Local energies of the frustrated Ising chain in a tilted field

Each site n ∈ ℤ has a spin ½, with Pauli matrices Xₙ, Yₙ, Zₙ, and

H = Σₙ [ZₙZₙ₊₁ + 0.5 ZₙZₙ₊₂ − Xₙ − 0.25 Zₙ].

Bound the ground-state energy per site, e, by Barta's inequality with Jastrow functions.

Bounds are rounded outwards (lower ones down, upper ones and ⟨H⟩ up), but a fraction's decimal after ≈ is rounded to the nearest. Gaps come from the printed bounds.

No off-diagonal element in the z basis is positive. The ground state is then nonnegative, so for any ψ > 0, e is an average of the local energy Hψ/ψ per site over configurations, and at least its minimum.

For ψ = 1 the local energy is 0.25 on the repeated pattern ↑, 0.75 on ↓, −1.5 on ↑↓, −19/12 on ↑↑↓ and −17/12 on ↑↓↓, and a search of all patterns finds nothing lower than −19/12 ≈ −1.5833.

For ψ = Πₙ u^((1/2) ZₙZₙ₊₁), lowering Zₙ multiplies ψ by u^(−Zₙ₋₁ − Zₙ₊₁) (with the values before the move).

pattern | local energy | at u = 2/3
↑ | 1.25 − u⁻² | −1.0000
↓ | 1.75 − u⁻² | −0.5000
↑↓ | −0.5 − u² | −0.9444
↑↑↓ | −1.25 − (1/3)u² | −1.3981
↑↑↑↓ | −0.625 − 0.25(u⁻² + u²) | −1.2986
↑↑↓↓ | −1.5 | −1.5000

Each piece of the local energy depends on at most three consecutive spins, so a configuration is a path through overlapping words, and the lowest is a cycle. The table shows a few, including the lowest from a search of them all, the pattern ↑↑↓↓, so e ≥ −1.5. In units of 1/36, the pieces that depend on a word's last spin and on none later add up to −36 on ↑↑↑, −81 on ↑↑↓, −43 on ↑↓↑, −9 on ↑↓↓, −27 on ↓↑↑, −25 on ↓↑↓, −99 on ↓↓↑, −18 on ↓↓↓. With V equal to −27 on ↑↑, 0 on ↑↓, 0 on ↓↑, −45 on ↓↓, adding V(word without its first spin) − V(word without its last) brings each to −54 or more.

For ψ = Πₙ u^((1/2) Zₙ) v^((1/2) ZₙZₙ₊₁) w^((1/2) ZₙZₙ₊₂), lowering Zₙ multiplies ψ by u⁻¹ v^(−Zₙ₋₁ − Zₙ₊₁) w^(−Zₙ₋₂ − Zₙ₊₂).

pattern | local energy | at u = 7/6, v = 3/4, w = 6/7
↑ | 1.25 − u⁻¹v⁻²w⁻² | −0.8241
↓ | 1.75 − uv⁻²w⁻² | −1.0730
↑↓ | −0.5 − 0.5(u⁻¹v²w⁻² + uv²w⁻²) | −1.2747
↑↑↓ | −7/12 − (2/3)u⁻¹ − (1/3)uv²w² | −1.3155
↑↓↓ | −5/12 − (1/3)u⁻¹v²w² − (2/3)u | −1.3125

With words of five spins, the search finds no cycle below the pattern ↑↑↓, so e ≥ −221/168 ≈ −1.3155.

For ψ = Πₙ u^((1/2) Zₙ) v^((1/2) ZₙZₙ₊₁) w^((1/2) ZₙZₙ₊₂) t^((1/2) ZₙZₙ₊₃), lowering Zₙ multiplies ψ by u⁻¹ v^(−Zₙ₋₁ − Zₙ₊₁) w^(−Zₙ₋₂ − Zₙ₊₂) t^(−Zₙ₋₃ − Zₙ₊₃).

pattern | local energy | at u = 21/19, v = 13/19, w = 11/13, t = 19/18
↑ | 1.25 − u⁻¹v⁻²w⁻²t⁻² | −1.1727
↓ | 1.75 − uv⁻²w⁻²t⁻² | −1.2095
↑↓ | −0.5 − 0.5(u⁻¹v²w⁻²t² + uv²w⁻²t²) | −1.2322
↑↑↓ | −7/12 − (2/3)u⁻¹t⁻² − (1/3)uv²w²t⁻² | −1.23552
↑↑↓↑↑↓↓ | −15/28 − (2/7)(u⁻¹ + u⁻¹w²t⁻² + uw²) − (1/7)uv²w²t⁻² | −1.2339

With words of seven spins, the search finds no cycle below the pattern ↑↑↓, so e ≥ −1.2356.

A matrix-product state of bond dimension 32 gives e ≤ −1.2047. Each row below optimizes one factor for every product of z components of its type. The factors printed above were simplified, so a row of the same type can do better. A gap is the distance to −1.2047 as a fraction of |e| ≈ 1.2047.

products | factors | e ≥ | gap | some lowest patterns | ⟨H⟩ in ψ | time
one site | 1 | −1.531 | 27% | ↑↑↓, ↑↓↓ | −0.942 | 0.01 s
pairs, distance ≤ 1 | 2 | −1.5 | 25% | ↑↑↓, ↑↑↓↓ | −1.112 | 0.01 s
pairs, distance ≤ 2 | 3 | −1.304 | 8.2% | ↓, ↑↓, ↑↑↓ | −1.191 | 0.01 s
pairs, distance ≤ 3 | 4 | −1.234 | 2.4% | ↑↓, ↑↑↓, ↑↑↓↑↑↓↓ | −1.20399 | 0.02 s
pairs, distance ≤ 4 | 5 | −1.233 | 2.3% | ↑↓, ↑↑↓, ↑↑↓↑↑↓↓ | −1.20391 | 0.02 s
pairs, distance ≤ 5 | 6 | −1.232 | 2.3% | ↓, ↑↓, ↑↑↓ | −1.20395 | 0.04 s
pairs, distance ≤ 6 | 7 | −1.231 | 2.2% | ↓, ↑↓, ↑↑↓ | not computed | 0.2 s
degree ≤ 4, distance ≤ 4 | 15 | −1.217 | 1.0% | ↑↓, ↑↑↓, ↑↑↑↓↑↓ | −1.20462 | 0.1 s
degree ≤ 4, distance ≤ 5 | 26 | −1.2129 | 0.68% | ↓, ↑↓, ↑↑↓ | −1.20467 | 0.3 s

So local energies and that state give −1.2129 ≤ e ≤ −1.2047. The lower bound comes from the optimized factors of the row “degree ≤ 4, distance ≤ 5”, by a separate certificate that is not printed. For comparison, locally translation-invariant density matrices on six spins give e ≥ −1.2129 (0.1 s).